A quantum dot of eleven unit cubes in two layers

Layer 1:
· · A · · ·
B C D E F G
· H · · · ·

Layer 2:
· · I · · ·
· · J K · ·
· · · · · ·

Layers are stacked along z, with x to the right and y up the page. Bound the lowest eigenvalue λ of the continuum −∇² in the union of A to K, with ψ = 0 on its surface. Where is the coarse lower bound's slack?

Bounds are rounded outwards (lower ones down, upper ones up). Gaps come from the printed bounds.

Enlarging the dot lowers λ, so the enclosing 6×3×2 box gives λ ≥ π²(1/36 + 1/9 + 1/4) ≥ 3.838. The ball of the same volume 11, with a radius just under 1.3797, lies lower too (Faber–Krahn), so λ ≥ π²/1.3797² ≥ 5.184. Along a wall-to-wall chord of length ℓ, the kinetic energy is at least π²/ℓ² per unit probability. Summed over the axis-parallel chords through a point, 1/ℓ² is 1/36 + 1/4 + 1/4 = 19/36 in D; 1/4 + 1/4 + 1/4 = 3/4 in J; 1/36 + 1/4 + 1 = 23/18 in C and E; 1/4 + 1/4 + 1 = 3/2 in A, I and K; 1/36 + 1 + 1 = 73/36 in B, F and G; 1/4 + 1 + 1 = 9/4 in H. So λ ≥ 19π²/36 ≥ 5.208.

A plane section, which costs at least its own lowest level (certified separately), can replace two of the chords. Each cube then pays for its section and for the chord normal to it.

normal | sections and their lower bounds | a cheapest cube | λ ≥
x | ADIJ 4.93; CH, EK 12.33; B, F, G 19.73 | D: 4.93 + π²/36 | 5.20
y | BCDEFGJK 4.48; AI 12.33; H 19.73 | C: 4.48 + π²/4 | 6.94
z | ABCDEFGH 7.24; IJK 9.58 | A: 7.24 + π²/4 | 9.70

The inscribed 1×2×2 box ADIJ gives λ ≤ 3π²/2 ≤ 14.81. A better trial state mixes the normalized ground states of three boxes, each extended by zero: u₁ on ADIJ (1×2×2, level 14.81), u₂ on DEJK (2×1×2, level 14.81) and u₃ on BCDEFG (6×1×1, level 20.02). Where they overlap, (∫uᵢuⱼ, ∫∇uᵢ·∇uⱼ) is (0.360, 2.67) for u₁u₂; (0.179, 0.937) for u₁u₃; (0.429, 5.43) for u₂u₃. These are rounded to the safe side, and ψ = 10u₁ + 9u₂ + 2u₃ has ∫ψ² ≥ 272.404 and ∫|∇ψ|² ≤ 3474.25, so λ ≤ 12.76.

Hersch's method gives each shared face its own number p, and adds p∫ψ² over that face to the energy on one side and −p∫ψ² on the other, which changes nothing in total. Each cube then separates into intervals with these Robin coefficients at their ends (∞ at walls), and λ is at least the lowest cube's level. The table gives each interval's two coefficients and its ground state, with rounded constants and coordinates measured within the cube, and adds up the exact levels, each rounded down.

cube | x ends: ground state | y | z | level ≥
A | (∞, ∞): sin(πx) | (−1.6, ∞): sinh(1.43(1−y)) | (∞, 0.3): sin(1.74z) | 9.86 − 2.04 + 3.03 = 10.85
B | (∞, −3): sinh(2.98x) | (∞, ∞): sin(πy) | (∞, ∞): sin(πz) | −8.91 + 9.86 + 9.86 = 10.81
C | (3, −2.2): sinh(2.19x + 0.93) | (3, ∞): sin(2.46(1−y)) | (∞, ∞): sin(πz) | −4.81 + 6.03 + 9.86 = 11.08
D | (2.2, 1.4): cos(1.64x − 0.93) | (∞, 1.6): sin(2.20y) | (∞, 0.4): sin(1.79z) | 2.68 + 4.83 + 3.20 = 10.71
E | (−1.4, 3): sinh(1.33(1−x) + 0.47) | (∞, ∞): sin(πy) | (∞, 0.1): sin(1.63z) | −1.76 + 9.86 + 2.66 = 10.76
F | (−3, 3): exp(−3x) | (∞, ∞): sin(πy) | (∞, ∞): sin(πz) | −9.00 + 9.86 + 9.86 = 10.72
G | (−3, ∞): sinh(2.98(1−x)) | (∞, ∞): sin(πy) | (∞, ∞): sin(πz) | −8.91 + 9.86 + 9.86 = 10.81
H | (∞, ∞): sin(πx) | (∞, −3): sinh(2.98y) | (∞, ∞): sin(πz) | 9.86 − 8.91 + 9.86 = 10.81
I | (∞, ∞): sin(πx) | (−1.3, ∞): sinh(0.978(1−y)) | (−0.3, ∞): sin(1.35(1−z)) | 9.86 − 0.96 + 1.82 = 10.72
J | (∞, 1.4): sin(2.15x) | (∞, 1.3): sin(2.12y) | (−0.4, ∞): sin(1.26(1−z)) | 4.61 + 4.49 + 1.59 = 10.69
K | (−1.4, ∞): sinh(1.14(1−x)) | (∞, ∞): sin(πy) | (−0.1, ∞): sin(1.50(1−z)) | −1.31 + 9.86 + 2.26 = 10.81

Hence λ ≥ 10.69, set by J, which beats the planes' 9.70. Subdividing tightens this. Each row below uses the optimal p on its grid for the lower bound, and Rayleigh–Ritz with piecewise triquadratic functions for the upper one. Graded parts grow as 1:3:5 from both ends.

parts per side | numbers p | functions | lower | upper | gap/upper | time
1 | 12 | 25 | 10.76 | 11.99 | 10% | 10 ms
2 equal | 180 | 411 | 11.02 | 11.79 | 6.5% | 40 ms
4 equal | 1776 | 4375 | 11.32 | 11.70 | 3.2% | 0.3 s
4 graded | 1776 | 4375 | 11.42 | 11.68 | 2.2% | 0.3 s
6 graded | 6372 | 16115 | 11.52 | 11.66 | 1.2% | 1.8 s

With undivided cubes, the best p makes all 11 levels equal, and their Lagrange multipliers act as probabilities. On the best trial state the 11 inequalities have a total slack of 11.66 − 10.76 ≈ 0.90. The shares, uncertified, are:

cube | multiplier | trial probability | slack
D | 35.6% | 36.3% | 49.3%
J | 25.3% | 27.4% | 27.5%
A | 10.2% | 9.6% | 3.8%
E | 8.4% | 9.1% | 4.8%
I | 8.6% | 8.2% | 3.2%
K | 8.1% | 7.8% | 3.9%
C | 3.3% | 1.5% | 7.1%
the other four together | 0.5% | 0.1% | 0.4%